A waveguide of width 5 with three bulges

x | 0 | 1 | 3 | 9 | 12 | 14 | 15 | 21 | 23 | 25 | 28 | 29
ceiling | 5 | 7 | 7 | 6 | 8 | 5 | 4 | 3 | 4 | 3 | 6 | 5
floor | 0 | 0 | 0 | 0 | 0 | 0 | 0 | 0 | 0 | 0 | 0 | 0

Two hard walls run straight between these heights, and level beyond them. Bound the eigenvalues λₙ of −∇² below the continuum.

Bounds are rounded outwards (lower ones down, upper ones up), and all levels with the potential V are rounded down. Gaps and percentages come from the printed numbers.

The continuum's edge is π²/25 = 0.3947842. A cross-section of width w costs at least V = π²/w², so the lowest level of −f″ + Vf is a lower bound. Trial states f(x) times the local transverse ground state instead see W = V + (π²(a² + ab + b²)/3 + (a − b)²/4)/w², where a and b are the floor's and ceiling's slopes. So every level of −f″ + Wf is an upper bound (Born–Huang).

x | w | a, b | Ww²
0 to 1 | 5 to 7 | 0, 2 | 7π²/3 + 1 = 24.03
1 to 3 | 7 | 0, 0 | π² = 9.870
3 to 9 | 7 to 6 | 0, −1/6 | 109π²/108 + 1/144 = 9.968
9 to 12 | 6 to 8 | 0, 2/3 | 31π²/27 + 1/9 = 11.44
12 to 14 | 8 to 5 | 0, −3/2 | 7π²/4 + 9/16 = 17.83
14 to 15 | 5 to 4 | 0, −1 | 4π²/3 + 1/4 = 13.41
15 to 21 | 4 to 3 | 0, −1/6 | 109π²/108 + 1/144 = 9.968
21 to 23 | 3 to 4 | 0, 1/2 | 13π²/12 + 1/16 = 10.75
23 to 25 | 4 to 3 | 0, −1/2 | 13π²/12 + 1/16 = 10.75
25 to 28 | 3 to 6 | 0, 1 | 4π²/3 + 1/4 = 13.41
28 to 29 | 6 to 5 | 0, −1 | 4π²/3 + 1/4 = 13.41

At the energy edge − κ², the solution that decays on the left starts with f′/f = κ. By Sturm, a level lies lower exactly if f has a node or ends with f′/f < −κ. In unit steps, integrate with each step's least V at κ = 0.4, and with its largest W at κ = 0.31. The integration carries unrounded values.

to x | w there | least V | f′/f | largest W | f′/f
1 | 7 | 0.201 | 0.261 | 0.961 | 0.682
2 | 7 | 0.201 | 0.180 | 0.201 | 0.341
3 | 7 | 0.201 | 0.123 | 0.201 | 0.178
4 | 41/6 | 0.201 | 0.080 | 0.213 | 0.076
5 | 20/3 | 0.211 | 0.052 | 0.224 | −0.0001
6 | 13/2 | 0.222 | 0.037 | 0.236 | −0.064
7 | 19/3 | 0.234 | 0.035 | 0.249 | −0.123
8 | 37/6 | 0.246 | 0.044 | 0.262 | −0.183
9 | 6 | 0.260 | 0.066 | 0.277 | −0.252
10 | 20/3 | 0.222 | 0.050 | 0.318 | −0.310
11 | 22/3 | 0.184 | −0.002 | 0.257 | −0.513
12 | 8 | 0.154 | −0.085 | 0.213 | −1.275
13 | 13/2 | 0.154 | −0.184 | 0.422 | node
14 | 5 | 0.234 | −0.227 | 0.713 | –
15 | 4 | 0.395 | −0.095 | 0.838 | –
16 | 23/6 | 0.617 | 0.267 | 0.678 | –
17 | 11/3 | 0.672 | 0.527 | 0.741 | –
18 | 7/2 | 0.734 | 0.658 | 0.814 | –
19 | 10/3 | 0.806 | 0.733 | 0.897 | –
20 | 19/6 | 0.888 | 0.793 | 0.994 | –
21 | 3 | 0.984 | 0.852 | 1.108 | –
22 | 7/2 | 0.806 | 0.776 | 1.195 | –
23 | 4 | 0.617 | 0.660 | 0.878 | –
24 | 7/2 | 0.617 | 0.630 | 0.878 | –
25 | 3 | 0.806 | 0.726 | 1.195 | –
26 | 4 | 0.617 | 0.648 | 1.490 | –
27 | 5 | 0.395 | 0.495 | 0.838 | –
28 | 6 | 0.274 | 0.359 | 0.536 | –
29 | 5 | 0.274 | 0.294 | 0.536 | –

The first ends above −0.4 with no node, so no level is below 0.2347. The second has a node, so λ₁ ≤ 0.2987. These and finer steps give these levels, where with V only the first is a bound:

step | levels with V | with W
1 | 0.2428, 0.3104 | 0.2932
1/4 | 0.2525, 0.3246 | 0.2822, 0.39335
1/32 | 0.2555, 0.3294 | 0.2791, 0.38757

Cutting off a lead 1.5 widths down with a Robin wall of coefficient κ leaves a tail that costs at least its threshold minus κ². So λₙ is at least the smaller of that and the cut region's n-th level, which finite elements bound by Lehmann–Goerisch. The same functions, with tails that decay at the rate κ, give upper bounds. Binding is the edge minus the upper bound.

n | κ | lower | upper | binding/edge | gap/binding
1 | 0.3551 | 0.268627 | 0.268629 | 32.0% | 0.0016%
2 | 0.188 | 0.359425 | 0.359428 | 8.96% | 0.0085%

Neumann cuts at x = 0 and 29 leave level 3 at or above 0.5123, so exactly two levels lie below the edge. Of the binding energies of the first two, in steps of 1/32, V gives 110% and 185%, and W gives 92% and 20%.